Lehmann's bounds on three ¹A₁ levels of Li₂⁴⁺ beside two charges −1 (square, R = 0.8 bohr)

Two electrons move in the continuum around fixed point charges: Li(1), Li(2), X(1) and X(2) go round a square of side R, where R = 0.8. In atomic units Ĥ = h₁ + h₂ + 1/r₁₂, with h = −∇²/2 − 3/r_Li(1) − 3/r_Li(2) + 1/r_X(1) + 1/r_X(2). Energies omit the Coulomb energy among the centres, −2·3/0.8 + 1/0.8 + 9/0.8 − 2·3/1.1314 ≈ −0.303. The point group is C2v, with Li(1) at (0, 0.40, 0.20), Li(2) at (0, −0.40, 0.20), X(1) at (0, −0.40, −0.60) and X(2) at (0, 0.40, −0.60). In the sector ¹A₁ (totally symmetric), the levels are E₀ ≤ E₁ ≤ …, with each multiplet counted once. Enclose the lowest few together.

Energy bounds are rounded outwards (lower ones and ρ down, upper ones up), and certified gaps are rounded up. Heights above E₀ and their percentages come from the printed bounds.

The states of h below −0.376 are counted by the eigenvalues above 1 of its Birman–Schwinger kernel. Expanding that in 2024 Sturmians, with a bound on the rest, shows that eigenvalue number 32 is at most 0.983, so there are only 31: 13×a₁ + 8×b₂ + 7×b₁ + 3×a₂. Gaussian orbitals |i⟩ approximate those, and 3×a₁ + b₁ + a₂ + 2×b₂ more allow for correlation. Bounds on their residuals prove h ≥ Σ eᵢ|i⟩⟨i| − 0.376(1 − P), where P projects on all 38. These are the main ones used below, with their radius about the centre of |charge|, their mean inverse distance from each kind of centre (which shows where they sit) and their e:

orbital | √⟨r²⟩ | ⟨1/r_Li(1)⟩ | ⟨1/r_X(1)⟩ | e
1a₁ | 0.630 | 2.30 | 1.03 | −7.025
1b₂ | 0.820 | 2.13 | 0.96 | −4.247
2a₁ | 1.64 | 0.89 | 0.60 | −2.132
3a₁ | 1.8 | 0.74 | 0.70 | −1.567
4a₁ | 2.4 | 0.55 | 0.48 | −1.018
5a₁ | 3.5 | 0.43 | 0.33 | −0.952
6a₁ | 3.2 | 0.39 | 0.42 | −0.799

Without repulsion a configuration has its bare energy, the sum of its e. A state with an electron outside P is only known to lie above −7.025 − 0.376 = −7.401, a ceiling on every bound from these orbitals. Bazley's projection restores part of the repulsion: by Cauchy–Schwarz, 1/r₁₂ is at least the operator that is (Q r₁₂ Q)⁻¹ on a set Q of configurations and 0 elsewhere, so that replacement lowers every level.

Alone in Q, a configuration is lifted by 1/⟨r₁₂⟩, which is less than its true ⟨1/r₁₂⟩, while the others stay at their bare energies. The lowest few are:

sector | configuration | bare | ⟨r₁₂⟩ | bare + 1/⟨r₁₂⟩ | ⟨1/r₁₂⟩
¹A₁ | (1a₁)² | −7.025 − 7.025 = −14.050 | 0.7435 | −12.71 | 1.78
¹A₁ | 1a₁ 2a₁ | −7.025 − 2.132 = −9.157 | 1.435 | −8.46 | 0.945
¹A₁ | 1a₁ 3a₁ | −7.025 − 1.567 = −8.592 | 1.761 | −8.02 | 0.766
¹A₁ | (1b₂)² | −4.247 − 4.247 = −8.494 | 0.9836 | −7.48 | 1.47
¹A₁ | 1a₁ 4a₁ | −7.025 − 1.018 = −8.043 | 2.275 | −7.60 | 0.552
¹A₁ | 1a₁ 5a₁ | −7.025 − 0.952 = −7.977 | 3.133 | −7.66 | 0.442
¹A₁ | 1a₁ 6a₁ | −7.025 − 0.799 = −7.824 | 3.044 | −7.50 | 0.386

That projection supplies a ρ ≤ Eₙ. Take the lowest n Ritz functions ψ of K correlated Gaussians, with upper bounds λ and residuals r = (Ĥ − λ)ψ. If their matrix of (Ĥ − x)(Ĥ − ρ) has k negative eigenvalues, then at least k levels lie between x and ρ, so Eₙ₋ₖ > x. That is Lehmann's bound. Even with half its kinetic energy, h is certified to stay above −12.1. So with T the electrons' kinetic energy and any s > 0, Ĥ + c ≥ (T + s)/2 for c = 24.2 + s/2. Dividing the product by Ĥ + c gives a weighted bound, in which (ρ + c)μ takes the place of ‖r‖² when x is near λ, for a certified μ ≥ 2⟨r|(T + s)⁻¹|r⟩. For comparison, "one by one" estimates the gap from applying that to single functions from the top down, each taking as its ρ the better of the result for the level above and Bazley's bound on it.

¹A₁ has 16·17/2 (a₁⊗a₁) + 10·11/2 (b₂⊗b₂) + 8·9/2 (b₁⊗b₁) + 4·5/2 (a₂⊗a₂) = 237 configurations. With Q made from the lowest orbitals:

orbitals | size of Q | E₀ ≥ | E₁ ≥ | E₂ ≥ | E₃ ≥
1 | 1 | −12.706 | −9.157 | −8.592 | −8.494
2 | 2 | −12.652 | −9.157 | −8.592 | −8.043
3 | 3 | −12.648 | −9.157 | −8.592 | −8.043
4 | 5 | −12.631 | −8.592 | −8.445 | −8.043
6 | 10 | −12.618 | −8.441 | −8.043 | −7.996
9 | 20 | −12.614 | −8.423 | −7.996 | −7.824
13 | 34 | −12.612 | −8.421 | −7.992 | −7.776
31 | 161 | −12.604 | −8.414 | −7.975 | −7.624
34 | 187 | −12.557 | −8.382 | −7.973 | −7.610
38 | 237 | −12.485 | −8.366 | −7.940 | −7.604

Take n = 3, ρ = −7.604, s = 5 and c = 26.7. In brackets is each Ritz value's gap to its weighted lower bound, with both rounded outwards:

K | λ₀ | λ₁ | λ₂ | seconds
12 | −12.283 (3.478) | −8.219 (4.644) | −7.792 (3.771) | 0.3
24 | −12.330 (0.146) | −8.279 (2.798) | −7.864 (1.679) | 0.7
48 | −12.342 (0.043) | −8.304 (0.597) | −7.891 (0.755) | 2.0
96 | −12.3453 (0.0100) | −8.310 (0.093) | −7.897 (0.277) | 6.6
192 | −12.3461 (0.0021) | −8.311 (0.021) | −7.899 (0.064) | 30
384 | −12.34631 (0.00029) | −8.3116 (0.0039) | −7.899 (0.014) | 110

At K = 384, the certified gaps compare with the estimates from the matrix's diagonal alone:

level | ‖r‖²/(ρ − λ) | unweighted gap | μ(ρ + c)/(ρ − λ) | weighted gap | one by one
E₀ | 1.02/4.74231 ≈ 0.22 | 0.28 | 6.77×10⁻⁵·19.096/4.74231 ≈ 0.00027 | 0.00029 | 0.00031
E₁ | 1.41/0.7076 ≈ 2.0 | 4.3 | 0.000141·19.096/0.7076 ≈ 0.0038 | 0.0039 | 0.0066
E₂ | 1.40/0.295 ≈ 4.7 | 2.5 | 0.000190·19.096/0.295 ≈ 0.012 | 0.014 | 0.012

level | leading configurations (uncertified) | best enclosure | height above E₀
E₀ | (1a₁)² 98% | [−12.34660, −12.34631] | —
E₁ | 1a₁ 2a₁ 89%, 1a₁ 5a₁ 5% | [−8.3155, −8.3116] | [4.03081, 4.03500] (±0.052%)
E₂ | 1a₁ 3a₁ 85%, 1a₁ 7a₁ 10% | [−7.913, −7.899] | [4.43331, 4.44760] (±0.16%)